Pairing of 6 active neutrons in the orbits above ⁴⁰Ca: quasi-spin bounds

Above a frozen core, the model keeps five levels (f7/2, p3/2, p1/2, f5/2, g9/2) at ε = 0, 2.1, 4, 6.5, 8.5 MeV, with room for Ω = 4, 2, 1, 3, 5 time-reversed pairs. All 6 neutrons are paired (seniority 0). With p_j pairs in level j, and S₊ = Σ S_j₊ creating a pair in any state,
H = 4.2 p₂ + 8 p₃ + 13 p₄ + 17 p₅ − G S₊S₋, G = 1 MeV.
Bound the lowest energy E in this sector.

Bounds are rounded outwards (lower ones down, upper ones up), and the terms that go into them to the safe side. Gaps come from the printed numbers, unless stated otherwise.

The levels are quasi-spins 2, 1, 1/2, 3/2, 5/2, with S_j₊S_j₋ = p_j(Ω_j − p_j + 1). The Fermi sea p = (3, 0, 0, 0, 0) gives E ≤ 0 − 1·(3·2) = −6. The total quasi-spin is ≤ 15/2, so its Casimir gives S₊S₋ ≤ 3·13 = 39 and E ≥ 0 − 1·39 = −39. The state φ that attains 39 fills each level to 1/5, and has energy (1/5)·140.4 − 39 ≤ −10.92.

Schur complement. The state φ draws 3 of 15 places without replacement, so its energy variance is (3·12/14)·[2051.28/15 − (140.4/15)²] ≤ 126.367. Orthogonal to φ the quasi-spin is ≤ 13/2, so S₊S₋ ≤ 2·12 and H ≥ 0 − 1·24 = −24. The lower root of (−10.92 − E)(−24 − E) = 126.367 gives E ≥ −30.47.

Cooper pairs as bosons. Since p_j ≥ S_j₊S_j₋/Ω_j, Cauchy–Schwarz shows that each pair has at least the energy z, for any z < 0 with G Σ Ω_j/(2ε_j − z) ≤ 1. At z = −8.792 that sum is 1·(4/8.792 + 2/12.992 + 1/16.792 + 3/21.792 + 5/25.792) < 1, so E ≥ 3·(−8.792) ≥ −26.38.

Two-level pieces. Write H as a sum of four pieces, each with one step of the spectrum and a share of G, so that E is at least the sum of their minima. With q pairs above level k, a piece is tridiagonal in q, for two quasi-spins that Perron–Frobenius makes maximal.
k | piece | quasi-spins | q | lowest ≥
1 | 4.2 q − 0.32 S₊S₋ | 2, 11/2 | 0 to 3 | −5.530
2 | 3.8 q − 0.25 S₊S₋ | 3, 9/2 | 0 to 3 | −5.330
3 | 5 q − 0.3 S₊S₋ | 7/2, 4 | 0 to 3 | −6.942
4 | 4 q − 0.13 S₊S₋ | 5, 5/2 | 0 to 3 | −3.589
Piece 1 has diagonal (−1.92, −1.24, 0.72, 3.96) and off-diagonal −0.32·(√66, √120, √108). Shifted by 5.530, its pivots are 3.61, 2.42, 1.17, 0.020 > 0.
Piece 2 has diagonal (−3, −0.95, 2.1, 6.15) and off-diagonal −0.25·(√108, √160, √126). Shifted by 5.330, its pivots are 2.33, 1.48, 0.687, 0.016 > 0.
Piece 3 has diagonal (−4.5, −1, 3.7, 9.6) and off-diagonal −0.3·(√120, √168, √126). Shifted by 6.942, its pivots are 2.44, 1.52, 0.691, 0.12 > 0.
Summing all four, E ≥ −21.40.

Barta. No off-diagonal element of H is positive, so E is at least the least local energy Hψ/ψ of any ψ > 0. With the amplitude Π x_j^p_j on each placement of the 3 pairs, Hψ/ψ = Σ 2ε_j p_j − G[3 + (Σ p_j/x_j)(Σ (Ω_j − p_j) x_j)]. For x = 1, 0.668, 0.53, 0.403, 0.341, the five lowest of the 29 fillings p and the highest are
(0, 0, 0, 3, 0): 39 − 1·(3 + 7.44417·7.571) ≥ −20.36
(0, 2, 1, 0, 0): 16.4 − 1·(3 + 4.881·6.914) ≥ −20.35
(3, 0, 0, 0, 0): 0 − 1·(3 + 3·5.78) ≥ −20.34
(1, 2, 0, 0, 0): 8.4 − 1·(3 + 3.9941·6.444) ≥ −20.34
(0, 0, 0, 2, 1): 43 − 1·(3 + 7.8954·7.633) ≥ −20.27
(1, 0, 0, 0, 2): 34 − 1·(3 + 6.8652·7.098) ≥ −17.73
So E ≥ −20.36.

The projected BCS state (S₁₊ + 0.69 S₂₊ + 0.52 S₃₊ + 0.38 S₄₊ + 0.32 S₅₊)³|0⟩/3! has a squared norm of about 26.2, the t³ coefficient of (1 + t)⁴ (1 + 0.4761 t)² (1 + 0.2704 t) (1 + 0.1444 t)³ (1 + 0.1024 t)⁵. It has ⟨p⟩ ≈ 1.76, 0.508, 0.156, 0.262, 0.314 and, from unrounded values, Σ 2ε_j⟨p_j⟩ ≤ 12.1232 and ⟨S₊S₋⟩ ≥ 31.3871, so E ≤ 12.1232 − 1·31.3871 ≤ −19.263. Barta's least and greatest local energies Hψ/ψ for a converged ψ > 0 (29 components, 20 ms) give −19.278 ≤ E ≤ −19.277, with ⟨p⟩ ≈ 1.77, 0.503, 0.154, 0.268, 0.310. That upper bound is a gain of 13.277 MeV on the sea, of which this projected state misses 0.11%.

The column G = 1 gives the gap from each lower bound above to −19.277, as a share of that gain. The other two use their own gains, and retuned, unrounded bounds.
method | G = 0.25 | G = 1 | G = 4 | time
Casimir | 1344% | 149% | 24% | <1 ms
Schur | 1457% | 84% | 1.3% | 1 ms
bosons | 201% | 53% | 18% | 0.1 s
two-level pieces | 149% | 16% | 0.66% | 50 ms
Barta | 62% | 8.2% | 0.34% | 30 ms